Stretching zero-point energy of propargyl mercaptan

Consider the 7 bonds of propargyl mercaptan (SMILES C#CCS), with the dihedral C–C–S–H near 60°, leaving out all other motion: 1 is C–C (1.456 Å, a = 1.82 Å⁻¹); 2 is C–C (1.212 Å, a = 1.88 Å⁻¹); 3 is C–S (1.850 Å, a = 1.63 Å⁻¹); 4 is C–H (1.101 Å, a = 1.98 Å⁻¹); 5 is C–H (1.102 Å, a = 1.96 Å⁻¹); 6 is C–H (1.074 Å, a = 1.87 Å⁻¹); 7 is S–H (1.353 Å, a = 1.75 Å⁻¹). With Δrᵢ a bond's extension and aᵢ its Morse parameter, let xᵢ = aᵢΔrᵢ ∈ ℝ, pᵢ = −i∂/∂xᵢ and yᵢ = 1 − exp(−xᵢ). Wilson's kinetic matrix and B3LYP/def2-SVP force constants, rounded and without couplings under 0.4%, give symmetric matrices g and f. In cm⁻¹, H = p·gp + y·fy, with

p·gp = 9.31p₁² + 9.93p₂² + 5.13p₃² + 71.1p₄² + 69.7p₅² + 63.4p₆² + 52.8p₇² − 9.6p₁p₂ − 3.5(p₁p₃ + p₁p₅) − 3.6p₁p₄ − 9.9p₂p₆ − 3p₃p₄ − 2.2p₃p₅ − 0.31p₃p₇ − 3.2p₄p₅,
y·fy = 42000y₁² + 122000y₂² + 27100y₃² + 33600y₄² + 34400y₅² + 46300y₆² + 33800y₇² + 2400y₁y₂ + 5600y₁y₃ + 1900y₁y₄ + 1800y₁y₅ − 820y₂y₃ − 1300y₂y₆ + 1200y₃y₄ + 1100y₃y₅ + 490y₄y₅.

Bound its lowest eigenvalue E. All claims are about this model, not about experiment.

Bounds, including any figure marked "at least", are rounded outwards (lower ones down, upper ones up); within lower bounds, ε and d·η/2 are rounded up, and the bonds' energies down. The percentages below come from the printed numbers.

Uncoupled, each bond would be a Morse oscillator with energy √(gᵢᵢfᵢᵢ) − gᵢᵢ/4, in all 622.988 + 1098.181 + 371.575 + 1527.851 + 1531.019 + 1697.457 + 1322.704 = 8171.775. Since |2gᵢⱼpᵢpⱼ| ≤ ε(gᵢᵢpᵢ² + gⱼⱼpⱼ²) for ε = |gᵢⱼ|/√(gᵢᵢgⱼⱼ), and likewise for f, paying for the cross terms leaves the shares (0.107, 0.302, 0.598, 0.828, 0.849, 0.802, 0.99) of the gᵢᵢ and (0.85, 0.966, 0.87, 0.946, 0.949, 0.991, 1) of the fᵢᵢ. So E ≥ 188.33 + 593.74 + 268.17 + 1353.21 + 1375.1 + 1514.71 + 1316.13 = 6609.39, and with one quantum in bond 1 the next level is at least 6984.56.

Completing a square with any vector field F(x) gives p·gp ≥ div F − F·g⁻¹F. Take F = N(y − η) for a matrix N with diagonal d, so that div F = Σdᵢ(1 − yᵢ), and put η = f⁻¹d/2. What remains is a quadratic form, and

E ≥ tr N − d·η/2 whenever f − Nᵀg⁻¹N ⪰ 0.

For N = diag(285.9, 633, 244.9, 1449.8, 1462.8, 1531.1, 1331.4) that matrix has the pivots 28700, 57100, 13500, 2930, 2160, 249, 2.62, and E ≥ 6938.9 − 58.18. The choice N = √(gf) makes the matrix vanish. Its trace is half the sum of the harmonic frequencies 691.7, 1035.7, 2231.1, 2671.8, 3066.9, 3117.9, 3478.1, which before their rounding is at least 8146.58. It has d = (577.82, 1071.42, 361.04, 1544.52, 1547.51, 1708.37, 1335.90) and η = (0.00542, 0.00445, 0.00522, 0.0226, 0.0221, 0.0185, 0.0198), whose unrounded values give d·η/2 ≤ 68.45.

From above, take the product of exp(−bᵢ(1 − mᵢ)xᵢ + bᵢyᵢ), with b = (67.17, 110.8, 72.68, 21.74, 22.22, 27.02, 25.3) and means ⟨y⟩ = m = (0.00597, 0.00457, 0.00538, 0.0226, 0.0221, 0.0186, 0.0198). Its energy is 4051.78 (kinetic) + 4052.10 (variances) + 69.19 (m·fm). Ritz's method multiplies it by polynomials in y. Each distance below is to the best opposite bound, 8078.13 or 8078.40, relative to the anharmonic correction 68.45.

method | bound | distance | time
N diagonal | ≥ 6880.72 | 1750% | 40 ms
N on bonds that meet (25 entries) | ≥ 8045.6 | 48% | 60 ms
N full (49 entries) | ≥ 8078.13 | 0.39% | 20 ms
degree 0 (1 function) | ≤ 8173.1 | 139% | 40 ms
degree 2 (36 functions) | ≤ 8085.2 | 10% | 60 ms
degree 4 (330 functions) | ≤ 8078.94 | 1.2% | 80 ms
degree 6 (1716 functions) | ≤ 8078.44 | 0.45% | 100 ms
degree 8 (6435 functions) | ≤ 8078.40 | 0.39% | 400 ms

Temple's inequality cannot start, since 6984.56 is 1090 below the trial energy. So 8078.13 ≤ E ≤ 8078.40 for propargyl mercaptan, and the uncoupled value is too high by at least 93.

Forcing some entries of N to zero, and maximizing its trace again, shows what the 5 kinds of pair with the largest |NᵢⱼNⱼᵢ| are worth; the loss is the fall in the lower bound. Couplings are relative to the geometric mean of the diagonal, and the correlation of the y's is the Ritz state's.

pairs | bonds | in g | in f | correlation | loss
(1,2) | C–C, C–C | −0.499 | 0.017 | −0.270 | 420
(2,6) | C–C, C–H | −0.197 | −0.009 | −0.095 | 260
(1,3) | C–C, C–S | −0.253 | 0.083 | −0.180 | 85
(2,3) | C–C, C–S | 0 | −0.007 | −0.008 | 21
(1,5) | C–C, C–H | −0.069 | 0.024 | −0.043 | 19

For other masses, recalculate the full N, and the Ritz value at degree 8 with b and m adapted to the new g. A deuteron on bond 4 makes g₄₄ = 38.34 and 7672.90 ≤ E ≤ 7673.17. A deuteron on bond 5 makes g₅₅ = 37.6 and 7672.75 ≤ E ≤ 7673.02. A deuteron on bond 6 makes g₆₆ = 34.18 and 7620.23 ≤ E ≤ 7620.52. A deuteron on bond 7 makes g₇₇ = 27.21 and 7707.63 ≤ E ≤ 7707.89. In this model deuterium therefore prefers bond 6 (C–H), by at least 52 cm⁻¹.

Gaps and ratios use the printed bounds unless stated. Intermediate decimals and uncertified values are each rounded from full precision. The final lower bound is that of the full N, kept to eight decimals.